Casimir bounds for Fe₈ as a sulfide-bridged doubly bridged double cubane

Sites 1, 2, 4, 5, 7, 8 are Fe²⁺ (s = 2); sites 3, 6 are Fe³⁺ (s = 5/2). H = Σ J Sᵢ·Sⱼ over 14 bonds (model values, cm⁻¹):
J = 400 on 3–6
J = 150 on 1–3, 2–3, 3–4, 5–6, 6–7, 6–8
J = 100 on 4–5
J = 50 on 1–2, 1–4, 2–4, 5–7, 5–8, 7–8
Bound E₀, the lowest of its 562,500 energies, by splitting H into solvable pieces.

Bounds, including those in the coupled state's steps, are rounded outwards (lower ones down, upper ones up). Gaps, the slack and its shares come from the printed numbers.

If H is a sum of pieces, E₀ is at least the sum of their lowest eigenvalues. S(A) sums the spins on the sites A, so S(A)² = Σ s(s+1) + 2Σ Sᵢ·Sⱼ. Two such spins of sizes a and b, coupled to c (written a ⊗ b → c), have S(A)·S(B) = [c(c+1) − a(a+1) − b(b+1)]/2. Images are under the 8 symmetries generated by (7 8), (1 2) and (1 7)(2 8)(3 6)(4 5).

Minimizing each bond, E₀ ≥ −6×50×2×(2 + 1) − 6×150×2×(5/2 + 1) − 400×(5/2)×(5/2 + 1) − 100×2×(2 + 1) = −12200. That would need S₃·S(1,2,4,6) = −3×7 − 8.75 = −29.75, below its minimum −23.75.

A star is a site with some of its neighbours. A linear program shares the couplings among stars:
  150 S₃·S(1,2,4,6) ≥ −150×(5/2)×(17/2 + 1) = −3562.5; likewise S₆·S(3,5,7,8)
  50 S₄·S(1,2,5) ≥ −50×2×(6 + 1) = −700; likewise S₅·S(4,7,8)
  50 S₁·S₂ ≥ −50×2×(2 + 1) = −300; likewise S₇·S₈
  100 S₃·S₆ ≥ −100×(5/2)×(5/2 + 1) = −875
Pairs in several pieces get their full J: 2×150 + 100 = 400 on 3–6; 2×50 = 100 on 4–5 (and pairs equivalent by symmetry). So E₀ ≥ −2×3562.5 − 2×700 − 2×300 − 875 = −10000. No weights do better: ⟨Sᵢ·Sⱼ⟩ = −6 on 1–2, 4–5, 7–8; −5 on 1–3, 2–3, 3–4, 5–6, 6–7, 6–8; −4 on 1–4, 2–4, 5–7, 5–8; −8.75 on 3–6 obeys all such inequalities at this energy. But it makes S(1,2,3,4)² = 26.75 + 2×(−6 − 3×5 − 2×4) = −31.25, below its minimum 0.75.

Adding triangles and tetrahedra:
  100 S₃·S(1,2,4,6) ≥ −100×(5/2)×(17/2 + 1) = −2375; likewise S₆·S(3,5,7,8)
  25 S(1,2,3,4)² ≥ 25×(1/2)×(3/2) = 18.75; likewise S(5,6,7,8)²
  200 S₃·S₆ ≥ −200×(5/2)×(5/2 + 1) = −1750
  100 S₄·S₅ ≥ −100×2×(2 + 1) = −600
Pairs in several pieces get their full J: 100 + 50 = 150 on 1–3, 3–4; 200 + 2×100 = 400 on 3–6 (and pairs equivalent by symmetry). Subtract the squares' s(s+1) terms, 50×8.75 + 150×6 = 1337.5. So E₀ ≥ −2×2375 + 2×18.75 − 1750 − 600 − 1337.5 = −8400. Bicliques such as S(1,2)·S(3,4) gain nothing.

S(A)², S(B)² and S(A)·S(B) commute, so mixed pieces are solvable too, bonded or not:
  150 S₃·S(1,2,4,6) + 20 S(1,2,4,6)² is least at 5/2 ⊗ 17/2 → 6: 150×(−23.75) + 20×80.75 = −1947.5 [2 images]
  −40 S₃·S(5,7,8) + 5 S(5,7,8)² is least at 5/2 ⊗ 6 → 17/2: −40×15 + 5×42 = −390 [2 images]
  100 S₃·S₆ ≥ −100×(5/2)×(5/2 + 1) = −875
  100 S₄·S₅ ≥ −100×2×(2 + 1) = −600
Pairs in several pieces get their full J: 40 + 10 = 50 on 1–2, 1–4; 40 − 40 = 0 on 1–6, 3–5; 2×150 + 100 = 400 on 3–6 (and pairs equivalent by symmetry). Subtract the squares' s(s+1) terms, 40×8.75 + 150×6 = 1250. So E₀ ≥ −2×1947.5 − 2×390 − 875 − 600 − 1250 = −7400.

Any state's mean energy bounds E₀ from above. A collinear state with 3, 5, 7, 8 down frustrates 1–2, 1–4, 2–4, 5–7, 5–8, 7–8 and gives −2500 − 6×750 − 400 + 6×200 = −6200. In a coupled state Sᵢ acts as gᵢS(A) (projection theorem), with g = 1 at first. Joining A to B adds the energy K times the product S(A)·S(B), where K = Σ J gᵢgⱼ over the bonds between them:
  Align S(1,2,4,6) to 17/2: g = 4/17 for s = 2 and 5/17 for s = 5/2, inner bonds 3×50×4 = 600.
  Align S(3,5,7,8) to 17/2: g = 4/17 for s = 2 and 5/17 for s = 5/2, inner bonds 3×50×4 = 600.
  S(1,2,4,6) with S(3,5,7,8), 17/2 ⊗ 17/2 → 0: product (0 − 80.75 − 80.75)/2 = −80.75, K = 6×150×(4/17)×(5/17) + 100×(4/17)×(4/17) + 400×(5/17)×(5/17) = 29600/289, energy < −8270.5.
So E₀ ≤ 2×600 − 8270.5 = −7070.5, with S = 0.

method | certified E₀ | relative gap to −7142.7
14 bonds | ≥ −12200.0 | 71%
+ 60 stars | ≥ −10000.0 | 40%
+ 10 triangles and tetrahedra | ≥ −8400.0 | 18%
+ 7 bicliques | ≥ −8400.0 | 18%
6 pieces as above | ≥ −7400.0 | 3.6%
SDP, ⟨O†O⟩ ≥ 0 for O linear in the spins (10 moments, <0.1 s) | ≥ −8821.2 | 23%
SDP, O quadratic (109 moments, <0.1 s) | ≥ −7152.7 | 0.14%
collinear | ≤ −6200.0 | 13%
coupled | ≤ −7070.5 | 1.0%
matrix-product state (29 multiplets kept, S = 0, 0.7 s) | ≤ −7142.7 | 0

Uncertified ⟨Sᵢ·Sⱼ⟩, averaged over images, in the matrix-product state (coupled state in brackets): 4.00 (4.00) on 1–2, −5.47 (−5.59) on 1–3, 3.53 (4.00) on 1–4, −5.10 (−5.59) on 3–4, −7.25 (−6.99) on 3–6, −5.32 (−4.47) on 4–5. The last split's slack, −7142.7 + 7400 = 257.3, divides among its pieces by how far their means in that state (from unrounded correlations) exceed their minima:
piece | mean | minimum | share with images
100 S₃·S₆ | −725 | −875 | 58%
100 S₄·S₅ | −532 | −600 | 26%
150 S₃·S(1,2,4,6) + 20 S(1,2,4,6)² | −1936 | −1947.5 | 9%
−40 S₃·S(5,7,8) + 5 S(5,7,8)² | −381.6 | −390 | 7%